Glauber dynamics of a lattice gas on the honeycomb bilayer

Every site of the honeycomb bilayer (each site has 3 in-plane bonds and 1 interlayer bond) has a particle (●) or none (○). A configuration's weight has a factor 1/4 per in-plane bond with both ends occupied, 3 per interlayer bond with both ends occupied and 1/4 per particle. At rate 1 each site is redrawn given the rest. Bound the generator's least nonzero decay rate Δ, for all large periodic systems whose sides are multiples of 6 cells.

All bounds and ranges are rounded outwards (lower limits down, upper ones up). The percentage width comes from the printed bounds.

Dobrushin's bound. A one-site difference between two coupled copies heals at rate 1. It spreads to a neighbour no faster than its influence, the total variation by which it changes that neighbour's law. So Δ ≥ 1 − Σ influence. Throughout, outside neighbours are treated as independent, even if shared or adjacent, which only adds cases. A site's law, as one neighbour (the partner) changes, with one row for each value of its odds:
other neighbours | odds ●:○ without the partner | P(●) if the partner is ●, ○ | influence
in-plane bond:
in-plane ●●, interlayer ● | 3:64 | 3/259, 3/67 | 576/17353
in-plane ●●, interlayer ○ | 1:64 | 1/257, 1/65 | 192/16705
in-plane ●○, interlayer ● | 3:16 | 3/67, 3/19 | 144/1273
in-plane ●○, interlayer ○ | 1:16 | 1/65, 1/17 | 48/1105
in-plane ○○, interlayer ● | 3:4 | 3/19, 3/7 | 36/133
in-plane ○○, interlayer ○ | 1:4 | 1/17, 1/5 | 12/85
interlayer bond:
in-plane ●●● | 1:256 | 3/259, 1/257 | 512/66563
in-plane ●●○ | 1:64 | 3/67, 1/65 | 128/4355
in-plane ●○○ | 1:16 | 3/19, 1/17 | 32/323
in-plane ○○○ | 1:4 | 3/7, 1/5 | 8/35
Here 1 − (3·36/133 + 1·8/35) is about −0.041, so it fails.

Pairs. Minus the generator is a sum H of projectors hₓ = 1 − (conditional average over site x), which commute unless adjacent, so H² ≥ H + Σ{h,h′} over bonds. Also {h,h′} ≥ −c(h + h′), with c the two sites' maximal correlation given the rest. The largest distinct values:
bond | their odds without each other | joint weights | c²
in-plane | 3:4, 3:4 | [[9,48], [48,64]] | 1728²/(57·112·57·112) = 1296/17689
interlayer | 1:4, 1:4 | [[3,4], [4,16]] | 32²/(7·20·7·20) = 64/1225
So the largest c on each bond equals the largest influence, and this gains nothing on Dobrushin.

The coefficient of h may depend on the other sites, which h leaves alone. An exact check shows {h,h′} + ah + a′h′ ≥ 0 with these a, listed by the site's odds without its partner, for partner ●, ○:
in-plane bond: 3:64 → 0.33, 0.03; 1:64 → 0.13, 0.02; 3:16 → 0.45, 0.1; 3:4 → 0.56, 0.2; 1:16 → 0.21, 0.05; 1:4 → 0.4, 0.13
interlayer bond: 1:256 → −0.29, 0.31; 1:64 → −0.23, 0.27; 1:16 → −0.06, 0.21; 1:4 → 0.11, 0.31
Over its bonds, a site's a add up, for example, to 3·0.33 − 0.29 = 0.7 amid in-plane ●●●, interlayer ●; 0.03 + 2·0.45 − 0.23 = 0.7 amid in-plane ●●○, interlayer ●; 0.02 + 2·0.21 + 0.27 = 0.71 amid in-plane ●●○, interlayer ○; 2·0.1 + 0.56 − 0.06 = 0.7 amid in-plane ●○○, interlayer ●; 2·0.05 + 0.4 + 0.21 = 0.71 amid in-plane ●○○, interlayer ○; 3·0.2 + 0.11 = 0.71 amid in-plane ○○○, interlayer ●; 3·0.13 + 0.31 = 0.7 amid in-plane ○○○, interlayer ○. The largest possible sum is 0.71, so Δ ≥ 0.29.

Clusters. A semidefinite program shares the products in H² among the bonds and the connected sets of k sites, so that each set's Σb{h,h′} + Σah is ≥ 0 for every boundary. Then Δ ≥ 1 − Σa, summed over the sets that contain a site.
k | shapes | boundary cases | Δ ≥ (each a constant) | Δ ≥ (each a depends on the neighbours) | unknowns in the latter | seconds
2 | 2 | 31 | fails (≈ −0.041) | 0.322 | 20 | 0.02
3 | 2 | 187 | 0.145 | 0.358 | 81 | 0.3
4 | 6 | 1097 | 0.308 | 0.391 | 207 | 9
Without the positive products of non-neighbours, k = 4 gives 0.377.

Upper bound. Δ ≤ ⟨H²⟩/⟨H⟩ for any test function. Take Σεₓuₓ, with u = 1, 0 on ●, ○ and ε changing sign across in-plane bonds only. With dₓ = hₓuₓ, the ratio is 1 + 2Σ_bonds Re(ε*ε′)⟨dd′⟩/Σ_sites |ε|²⟨d²⟩. Each average lies between its extremes over all boundary conditions of a surrounding patch:
patch | ⟨d²⟩ | ⟨dd′⟩ in-plane | ⟨dd′⟩ interlayer | Δ ≤
8 sites (0.01 s) | 0.109 to 0.178 | 0.0059 to 0.0247 | −0.0398 to −0.0179 | 0.800
10 sites (0.01 s) | 0.109 to 0.17 | 0.0088 to 0.0246 | −0.0384 to −0.018 | 0.739
14 sites (0.02 s) | 0.11 to 0.154 | 0.0129 to 0.0234 | −0.0328 to −0.0181 | 0.632
20 sites (0.4 s) | 0.11 to 0.132 | 0.0132 to 0.0196 | −0.0244 to −0.0183 | 0.562
Per cell, the last is 1 + (−12·0.0132 − 4·0.0183)/(4·0.132). So 0.391 ≤ Δ ≤ 0.562, a width of 30% of the upper bound.